Cutting triangulene into fragments: lower bounds in the Hubbard model

The molecule is C₂₂H₁₂, with the SMILES [CH]1C=Cc2cc3c4c(cc5cccc6cc1c2c4c65)C=C[CH]3. Its 22 carbons, numbered in that order, have one π orbital each, and the 27 bonds are 1–2–…–19, 20–21–22, 1–16, 4–17, 6–22, 7–18, 8–20, 10–19 and 14–19. The Hamiltonian is H = −t Σ hᵢⱼ + U Σ nᵢ↑nᵢ↓, where hᵢⱼ = Σσ (c†ᵢσ cⱼσ + h.c.) hops along a bond. Here t = 1 and U = 4, so energies are in units of t.

We bound E₀, the lowest energy of this finite lattice model with 22 π electrons, using interacting pieces of at most six atoms.

Bounds are rounded outwards (lower ones down, upper ones up), unless marked “about”. Gaps and percentages come from the printed numbers.

From above, the best determinant found, with Sᶻ = 1, gives −12.378 and a matrix-product state of bond dimension 300 gives E₀ ≤ −14.628, with a hopping energy of −24.9. For a lower bound, put xᵢ = nᵢ − 1 and qᵢ = xᵢ²/2. Since Σxᵢ = 0, the on-site terms equal 4Σqᵢ. If H is cut into pieces, E₀ is at least the sum of their lowest eigenvalues, each taken over all electron numbers N and spins S (Anderson's bound).

Start with the bonds. Each term is shared equally among those of the 27 pieces that contain it. Like pieces share a row.

piece | how many | N, S | energy ≥
−h₁₂ + 2(q₁ + q₂) | 6 | 2, 0 | −1.2361
−h₁,₁₆ + 2q₁ + (4/3)q₁₆ | 12 | 2, 0 | −1.3334
−h₄,₁₇ + (4/3)(q₄ + q₁₇) | 9 | 2, 0 | −1.4416

So E₀ ≥ −6×1.2361 − 12×1.3334 − 9×1.4416 = −36.3918. The pieces' ground states disagree: ⟨q₄⟩ is 0.154 in {3, 4} but 0.171 in {4, 17} (the symmetry-averaged trial state has 0.132). Moving a little of a term to the piece where it contributes the higher energy raises the sum.

The next table tunes the shares, then adds a free-electron piece that spans the whole graph (its minimum is −Σ|one-electron levels|), and then lets overlapping pieces trade terms Sᵢ·Sⱼ, xᵢxⱼ and longer hops that cancel in the sum.

pieces | how many | atoms in each | equal | tuned | free piece | trades | gap/hopping energy | seconds
bonds | 27 | 2 | −36.40 | −36.31 | −26.38 | −26.38 | 47% | 0.6
stars (an atom and its neighbours) | 22 | 3–4 | −21.27 | −18.37 | −18.37 | −18.07 | 14% | 2.0
connected triples | 42 | 3 | −23.93 | −21.95 | −21.04 | −21.02 | 26% | 3.5
hexagons | 6 | 6 | −19.20 | −19.18 | −18.95 | −18.93 | 17% | 3.5
connected sets of four | 76 | 4 | −23.71 | −17.96 | −17.96 | −17.41 | 11% | 9.3
bonds with all their neighbours | 27 | 4–6 | −20.71 | −17.32 | −17.32 | −16.57 | 7.8% | 17

For the bonds with all their neighbours, the three steps remove 56%, 0% and 12% of the equal shares' gap. The stars end above the hexagons, although the latter have up to six atoms. Without the free piece, the tuned bonds do worse than simply dropping U, which gives about −30.81.

Here is a whole certificate on the bonds with all their neighbours, with the shares from the column “tuned” rounded. Copies are images under the symmetries of H. A piece's slack is its mean in the symmetry-averaged trial state less its bound.

piece | copies | N, S | energy ≥ | slack
−0.4h₁₂ − 0.55h₂₃ − 0.2h₃₄ + 0.65q₁ + 2.05q₂ + 2q₃ − 0.15q₄ | 6 | 4, 0 | −0.792 | 0.100
−0.05h₁₂ − 0.25h₁,₁₆ − 0.2h₁₅,₁₆ − 0.15h₁₆,₁₇ + 0.9q₁ − 0.05q₂ + 0.25q₁₅ + 1.05q₁₆ + 0.05q₁₇ | 6 | 4, 1 or 6, 1 | −0.402 | 0.071
−0.25(h₁,₁₆ + h₁₅,₁₆) − 0.1(h₄,₁₇ + h₁₇,₁₈) − 0.4h₁₆,₁₇ + 0.2q₁ + 0.35q₁₅ + 1.45q₁₆ + 1.2q₁₇ | 6 | tie, 5 to 7 electrons | −0.683 | 0.116
−0.3h₁,₁₆ − 0.1h₁₄,₁₅ − 0.45h₁₅,₁₆ − 0.25h₁₆,₁₇ + 0.25q₁ − 0.1q₁₄ + 1.4q₁₅ + 1.75q₁₆ + 0.1q₁₇ | 6 | 5, 1/2 | −0.706 | 0.116
−0.1(h₄,₁₇ + h₁₆,₁₇) − 0.2(h₇,₁₈ + h₁₈,₁₉) − 0.4h₁₇,₁₈ + 0.1(q₇ + q₁₉) + 1.1q₁₇ + (4/3)q₁₈ | 3 | tie, 5 to 7 electrons | −0.656 | 0.140

So E₀ ≥ −6×0.792 − 6×0.402 − 6×0.683 − 6×0.706 − 3×0.656 = −17.466. The slacks of all copies add up to 2.838, which is this certificate's gap, and 25% of that lies in the piece on {1, 4, 15, 16, 17, 18} and its images. The best entry in the table of all the cuts gives −16.57 ≤ E₀ ≤ −14.628.